Barta's bound for the XXZ model on a 13-site fragment of the honeycomb lattice

For 13 spins 1/2, H = Σ (SᵢˣSⱼˣ + SᵢʸSⱼʸ + 2 SᵢᶻSⱼᶻ) over 13 bonds: 1–3, 2–5, 3–4, 3–6, 4–7, 5–8, 6–9, 7–8, 7–10, 8–11, 9–10, 9–12, 11–13. Bound the lowest energy E with total Sᶻ = 3/2, and the step from E to the lowest energy with Sᶻ = 5/2.

Bounds are rounded outwards (lower ones down, upper ones up) unless marked “about”, and the stars' minima are rounded down. Errors and the step's range come from the printed bounds.

Rotating the sublattice {3,5,7,9,11} by π about z (Marshall) makes every exchange element −1/2, so E ≥ min Hψ/ψ for any ψ > 0 on the 1287 configurations with 5 spins down. If a counts antiparallel bonds, ψ = 1 has Hψ/ψ = 6.5 − 1.5a. As a is at most 13 and averages 13×2×5×8/(13×12) = 20/3, −13 ≤ E ≤ −3.500.

Take ψ = tᵃ with t = 1.59. Exchanging an antiparallel bond's spins adds −½t^(the change in a) to the diagonal energy. The worst configuration at each a:
a | configurations | down spins of the worst | Hψ/ψ
13 | 1 | {3,5,7,9,11} | −6.5 − ½(2t⁻¹ + 2t⁻² + 8t⁻³ + t⁻⁴) ≥ −8.598
12 | 2 | {2,3,7,9,11} | −5.5 − ½(t + 2t⁻¹ + 3t⁻² + 6t⁻³) ≥ −8.264
11 | 6 | {1,5,7,9,11} | −4.5 − ½(t² + 4t⁻¹ + t⁻² + 4t⁻³ + t⁻⁴) ≥ −7.796
10 | 39 | {3,4,5,9,11} | −3.5 − ½(t³ + 1 + 6t⁻¹ + t⁻² + t⁻³) ≥ −8.219
9 | 131 | {3,5,8,9,11} | −2.5 − ½(t⁴ + 2t + 2t⁻¹ + 2t⁻² + 2t⁻³) ≥ −8.559
8 | 235 | {1,5,9,10,11} | −1.5 − ½(t³ + t² + t + 1 + 4t⁻¹) ≥ −7.327
7 | 272 | {1,5,8,9,11} | −0.5 − ½(t⁴ + t² + 2t + 2t⁻¹ + t⁻²) ≥ −7.377
6 | 274 | {3,5,6,8,11} | 0.5 − ½(t⁴ + t³ + 3t + 1) ≥ −7.591
5 | 211 | {2,4,7,10,13} | 1.5 − ½(t⁴ + 2t³ + 2t) ≥ −7.306
4 | 80 | {2…6} | 2.5 − ½(3t³ + t²) ≥ −4.794
3 | 34 | {1,3,4,7,10} | 3.5 − ½(t⁴ + 2t³) ≥ −3.716
2 | 1 | {1,3,6,9,12} | 4.5 − ½(2t³) ≥ 0.480
1 | 1 | {2,5,8,11,13} | 5.5 − ½(t⁴) ≥ 2.304
So E ≥ −8.598. Raising t worsens the row a = 9, and lowering it a = 13. Numerically, those values of a hold 5.3% and 52% of the true state's weight.

For comparison, a star of d bonds with Sᶻ = m has its lowest level at −Δ/4 − ½√((d+1)²/4 + (Δ² − 1)m²) if |m| ≤ (d − 1)/2, where Δ = 2 is the zz coupling. Its polarized states, at Δd/4, lie higher. H is the sum of the stars of 2 and 3 bonds around {3,5,7,9,11}, with the minima −0.5 − ½√(1.5² + 3×0.5²) and −0.5 − ½√(2² + 3×1²), so E ≥ −2×1.367 − 3×1.823 = −8.203.

The eigenvector certifies −7.84064 ≤ E ≤ −7.84063. Barta's and Rayleigh's bounds, each optimized, with parameters counted after symmetry and errors relative to that upper end:
  tᵃ (1 parameter): −8.588 (9.5%) and −7.379 (5.9%)
  a factor per bond and site (14 parameters, 0.1 s): −7.920 (1.0%) and −7.690 (1.9%)
  + pairs at distance 2 (24 parameters, 0.2 s): −7.900 (0.76%) and −7.816 (0.31%)
  + all pairs (36 parameters, 0.2 s): −7.886 (0.58%) and −7.8310 (0.12%)
Rayleigh's best t is about 2.515, and at its unrounded value Barta's bound is about −36.9.

With 4 spins down, such functions give [−5.947, −5.847]. So by them alone the step lies between −5.947 + 7.831 = 1.884 and −5.847 + 7.886 = 2.039. That sector's eigenvector certifies [−5.85943, −5.85942], and the two eigenvectors narrow the difference to [1.9812, 1.98122].